A trapped particle with a non-parabolic dispersion

(a) A particle on the line has the energy K + 4x², with ħ = 1 and K = 8p² − 24/(1 + p²)², where p is its momentum. Enclose its lowest level among odd states, written 4E₀.
(b) As in (a), with K = 36p² − 24/(1 + p²)².

Bounds are rounded outwards (lower ones down, upper ones up). Gaps and percentages come from the rounded numbers as printed.

(a) In momentum space the trap acts as the kinetic energy and K as the potential. Renaming p as x and dividing by 4 gives H = −d²/dx² + V. Here V = 2x² − 6/(1 + x²)². Writing ψ = xf(|x|) makes f a radial function in 3 dimensions, with ∇²f = f″ + 2f′/x and weight x². Below, x stands for |x|. Put y = 1/(1 + x²) ∈ (0, 1], so that y′ = −2xy², x² = 1/y − 1 and V = 2/y − 2 − 6y².

For real W(x), integrating ‖f′ + Wf‖² by parts gives H = A†A + U, with A = d/dx + W and U = V + div W − W², where div W = W′ + 2W/x. As A†A ≥ 0, E₀ ≥ inf U, and a number lies under U if the difference can be written with no negative term.

With W = axy, U = 2/y − 2 + (a − a²)y + (a² + 2a − 6)y², and inf U is largest near a = 2.98. For W = 3xy,
  div W = 3y + 6y² and W² = 9y − 9y²
  U = 2/y − 2 − 6y + 9y²
  y(U − 7/8) = 2 − 23y/8 − 6y² + 9y³ = 9y(y − 2/3)² + 6(y − 55/96)² + 47/1536 ≥ 0
so E₀ ≥ 7/8 = 0.875.

With W = x(a + by), U = (2 − a²)/y + a² − 2ab + 3a − 2 + (2ab − b² + b)y + (b² + 2b − 6)y², and inf U is largest near a = 1.28 and b = 1.35. For W = x(51/40 + 27y/20),
  div W = 153/40 + 27y/20 + 27y²/10 and W² = 2601/(1600y) + 2907/1600 − 81y/50 − 729y²/400
  U = 599/(1600y) + 13/1600 + 297y/100 − 591y²/400
  y(U − 187/100) = 599/1600 − 2979y/1600 + 297y²/100 − 591y³/400 = (y − 1/2)²(597/400 − 591y/400) + 1/800 ≥ 0
so E₀ ≥ 187/100 = 1.87.

Upper bound. The mean energy of any trial state is at least E₀. The state f = y^a has ⟨yⁿ⁺¹⟩/⟨yⁿ⟩ = (4a + 2n − 3)/(2(2a + n)), and kinetic energy 3a(4a − 3)/(2(2a + 1)). So ⟨H⟩ = 3a(4a − 3)/(2(2a + 1)) + 4(2a − 1)/(4a − 5) − 2 − 3(4a − 1)(4a − 3)/(4a(2a + 1)), which has a minimum near a = 2.20, and a = 2 gives E₀ ≤ 3 + 4 − 2 − 21/8 = 19/8 = 2.375.

A more flexible state does better. Take f = (1 − 4y/5)φ with φ = y³, so that f′/φ = x(32y²/5 − 6y). Averaging over the normalized φ², ⟨yⁿ⁺¹⟩/⟨yⁿ⟩ = (2n + 9)/(2(n + 6)), so ⟨1/y⟩ = 10/7, ⟨y⟩ = 3/4, ⟨y²⟩ = 33/56, ⟨y³⟩ = 429/896 and ⟨y⁴⟩ = 715/1792. Then
  norm = ⟨1 − 8y/5 + 16y²/25⟩ = 1 − 6/5 + 66/175 = 31/175
  kinetic = ⟨36y − 564y²/5 + 2944y³/25 − 1024y⁴/25⟩ = 27 − 4653/70 + 9867/175 − 572/35 = 199/350
  potential = ⟨2/y − 26/5 + 112y/25 − 182y²/25 + 48y³/5 − 96y⁴/25⟩ = 20/7 − 26/5 + 84/25 − 429/100 + 1287/280 − 429/280 = −73/350
and E₀ ≤ (199/350 − 73/350)/(31/175) = 63/31 < 2.033.

So 1.870 ≤ E₀ ≤ 2.033, a gap of 2.1% of the height above the bottom of the well (7.91). Numerically (uncertified) E₀ ≈ 1.9053. On the same scale the lower bounds 0.875 and 1.870 miss it by 13% and 0.45%, and the upper bounds 2.375 and 2.033 by 5.9% and 1.6%.

(b) Here V = 9x² − 6/(1 + x²)². Put y = 1/(1 + x²) ∈ (0, 1], so that y′ = −2xy², x² = 1/y − 1 and V = 9/y − 9 − 6y².

With W = axy, U = 9/y − 9 + (a − a²)y + (a² + 2a − 6)y², and inf U is largest near a = 4.42. For W = 4xy,
  div W = 4y + 8y² and W² = 16y − 16y²
  U = 9/y − 9 − 12y + 18y²
  y(U − 4) = 9 − 13y − 12y² + 18y³ = 18y(y − 3/4)² + 15(y − 37/48)² + 67/768 ≥ 0
so E₀ ≥ 4.

Upper bound. The state f = y^a has ⟨yⁿ⁺¹⟩/⟨yⁿ⟩ = (4a + 2n − 3)/(2(2a + n)), and kinetic energy 3a(4a − 3)/(2(2a + 1)). So ⟨H⟩ = 3a(4a − 3)/(2(2a + 1)) + 18(2a − 1)/(4a − 5) − 9 − 3(4a − 1)(4a − 3)/(4a(2a + 1)), which has a minimum near a = 3.01, and a = 3 gives E₀ ≤ 81/14 + 90/7 − 9 − 99/28 = 171/28 < 6.11.

A more flexible state does better. Take f = (1 − 4y/5)φ with φ = y⁴, so that f′/φ = x(8y² − 8y). Averaging over the normalized φ², ⟨yⁿ⁺¹⟩/⟨yⁿ⟩ = (2n + 13)/(2(n + 8)), so ⟨1/y⟩ = 14/11, ⟨y⟩ = 13/16, ⟨y²⟩ = 65/96, ⟨y³⟩ = 221/384 and ⟨y⁴⟩ = 4199/8448. Then
  norm = ⟨1 − 8y/5 + 16y²/25⟩ = 1 − 13/10 + 13/30 = 2/15
  kinetic = ⟨64y − 192y² + 192y³ − 64y⁴⟩ = 52 − 130 + 221/2 − 4199/132 = 91/132
  potential = ⟨9/y − 117/5 + 504y/25 − 294y²/25 + 48y³/5 − 96y⁴/25⟩ = 126/11 − 117/5 + 819/50 − 637/80 + 221/40 − 4199/2200 = 389/4400
and E₀ ≤ (91/132 + 389/4400)/(2/15) = 10267/1760 < 5.84.

So 4.00 ≤ E₀ ≤ 5.84, a gap of 16% of the height above the bottom of the well (11.7). Numerically (uncertified) E₀ ≈ 5.729. On the same scale the lower bound misses it by 15%, and the upper bounds 6.11 and 5.84 by 3.3% and 0.95%.